Squares of spin sums for a Heisenberg magnet on two triangles that share a side

Site i has spin sᵢ and spin vector Sᵢ (ħ = 1). Enclose the lowest eigenvalue E₀ of
  (a) H = 2S₁·S₂ + S₁·S₃ + 2S₂·S₃ + S₂·S₄ + 2S₃·S₄, with all spins 1
  (b) H = S₁·S₂ + S₁·S₃ + S₂·S₃ + S₂·S₄ + S₃·S₄, with all spins 1
  (c) H = S₁·S₂ + S₁·S₃ + 2S₂·S₃ + S₂·S₄ + S₃·S₄, with all spins 3/2
  (d) H = S₁·S₂ + S₁·S₃ + S₂·S₃ + S₂·S₄ + S₃·S₄, with all spins 3/2

Bounds are rounded outwards (lower ones down, upper ones up). Percentages come from the rounded numbers as printed, and those for product states are rounded up.

(a) Each Sᵢ² is a number, so any diagonal may be added to the matrix of couplings. The diagonal (2, 5/2, 5/2, 2) makes it positive semidefinite:
  2H + 2S₁² + (5/2)S₂² + (5/2)S₃² + 2S₄² = (1/2)(2S₁ + 2S₂ + S₃)² + (1/2)(S₂ + 2S₃ + 2S₄)².
So E₀ ≥ −[2·2 + (5/2)·2 + (5/2)·2 + 2·2]/2 = −9. Not every square can vanish:
  (2S₁ + 2S₂ + S₃)² ≥ 2. With A = S₁ + S₂ and B = S₃ it equals 2(A + B)² + 2A² − B², which is least when A + B, A and B have the spins 1, 0 and 1.
  (S₂ + 2S₃ + 2S₄)² ≥ 2. With A = S₂ and B = S₃ + S₄ it equals 2(A + B)² − A² + 2B², which is least when the spins are 1, 1 and 0.
This adds [(1/2)·2 + (1/2)·2]/2, and E₀ ≥ −8.

For an upper bound, take coherent spins in a plane, with sites 1 to 4 at 0°, 150°, 240°, 30°. Each bond gives its coupling times sᵢsⱼ times a cosine. Leaving out any zeros, ⟨H⟩ = 2·(−√3/2) − 1/2 − 1/2 + 2·(−√3/2) = −1 − 2√3 ≤ −4.4641. For classical vectors of lengths sᵢ the same identity gives H ≥ −9/2, so no product state is more than 0.9% deeper.

To do better, take the state with
  the singlets S₁·S₂ = S₃·S₄ = −2
A bond between separate factors of the state gives ⟨Sᵢᶻ⟩⟨Sⱼᶻ⟩. This gives ⟨H⟩ = 2·(−2) + 2·(−2) = −8. The bounds meet, so E₀ = −8.

(b) The diagonal (2, 1, 1, 2) makes the couplings positive semidefinite:
  2H + 2S₁² + S₂² + S₃² + 2S₄² = (1/2)(2S₁ + S₂ + S₃)² + (1/2)(S₂ + S₃ + 2S₄)².
So E₀ ≥ −[2·2 + 2 + 2 + 2·2]/2 = −6. Also
  (2S₁ + S₂ + S₃)² ≥ 2. With A = S₁ and B = S₂ + S₃ it equals 2(A + B)² + 2A² − B², which is least when the spins are 0, 1 and 1.
  (S₂ + S₃ + 2S₄)² ≥ 2. With A = S₂ + S₃ and B = S₄ it equals 2(A + B)² − A² + 2B², which is least when the spins are 0, 1 and 1.
This adds [(1/2)·2 + (1/2)·2]/2, and E₀ ≥ −5.

For an upper bound, take coherent spins in a plane, with sites 1 to 4 at 0°, 180°, 180°, 0°. Then ⟨H⟩ = −1 − 1 + 1 − 1 − 1 = −3. For classical vectors the same identity gives H ≥ −3, so this is a classical ground state.

To do better, take the state with
  S₂ + S₃ (spin 2) and S₁ + S₄ (spin 2) coupled to spin 0, with scalar product −6
In a group of sites at its largest spin p, Sᵢ acts as sᵢ/p times the group's spin, and an inner bond gives sᵢsⱼ. This gives ⟨H⟩ = −3/2 − 3/2 + 1 − 3/2 − 3/2 = −5. The bounds meet, so E₀ = −5.

(c) The diagonal (1, 2, 2, 1) makes the couplings positive semidefinite:
  2H + S₁² + 2S₂² + 2S₃² + S₄² = (S₁ + S₂ + S₃)² + (S₂ + S₃ + S₄)².
So E₀ ≥ −[15/4 + 2·(15/4) + 2·(15/4) + 15/4]/2 = −45/4 = −11.25. Also
  (S₁ + S₂ + S₃)² ≥ 3/4, as its spin is at least 1/2.
  (S₂ + S₃ + S₄)² ≥ 3/4, as its spin is at least 1/2.
This adds [3/4 + 3/4]/2, and E₀ ≥ −21/2 = −10.5.

For an upper bound, take coherent spins in a plane, with sites 1 to 4 at 0°, 240°, 120°, 0°. Then ⟨H⟩ = (9/4)·(−1/2) + (9/4)·(−1/2) + (9/2)·(−1/2) + (9/4)·(−1/2) + (9/4)·(−1/2) = −27/4 = −6.75. For classical vectors the same identity gives H ≥ −27/4, so this is a classical ground state.

To do better, take the state with
  the singlet S₂·S₃ = −15/4
  S₁ᶻ = S₄ᶻ = 3/2
This gives ⟨H⟩ = 2·(−15/4) = −15/2 = −7.5.

Hence −10.5 ≤ E₀ ≤ −7.5, a gap of 40% of the trial energy's depth below the spectrum's mean (at 0). Numerically (uncertified) E₀ ≈ −9.5000, so the upper bound has 67% of the slack.

(d) The diagonal (2, 1, 1, 2) makes the couplings positive semidefinite:
  2H + 2S₁² + S₂² + S₃² + 2S₄² = (1/2)(2S₁ + S₂ + S₃)² + (1/2)(S₂ + S₃ + 2S₄)².
So E₀ ≥ −[2·(15/4) + 15/4 + 15/4 + 2·(15/4)]/2 = −45/4 = −11.25. Also
  (2S₁ + S₂ + S₃)² ≥ 3. With A = S₁ and B = S₂ + S₃ it equals 2(A + B)² + 2A² − B², which is least when the spins are 1/2, 3/2 and 2.
  (S₂ + S₃ + 2S₄)² ≥ 3. With A = S₂ + S₃ and B = S₄ it equals 2(A + B)² − A² + 2B², which is least when the spins are 1/2, 2 and 3/2.
This adds [(1/2)·3 + (1/2)·3]/2, and E₀ ≥ −39/4 = −9.75.

For an upper bound, take coherent spins in a plane, with sites 1 to 4 at 0°, 180°, 180°, 0°. Then ⟨H⟩ = (9/4)·(−1) + (9/4)·(−1) + 9/4 + (9/4)·(−1) + (9/4)·(−1) = −27/4 = −6.75. For classical vectors the same identity gives H ≥ −27/4, so this is a classical ground state.

To do better, take the state with
  S₁ + S₄ (spin 3) and S₂ + S₃ (spin 3) coupled to spin 0, with scalar product −12
This gives ⟨H⟩ = −3 − 3 + 9/4 − 3 − 3 = −39/4 = −9.75. The bounds meet, so E₀ = −39/4 = −9.75.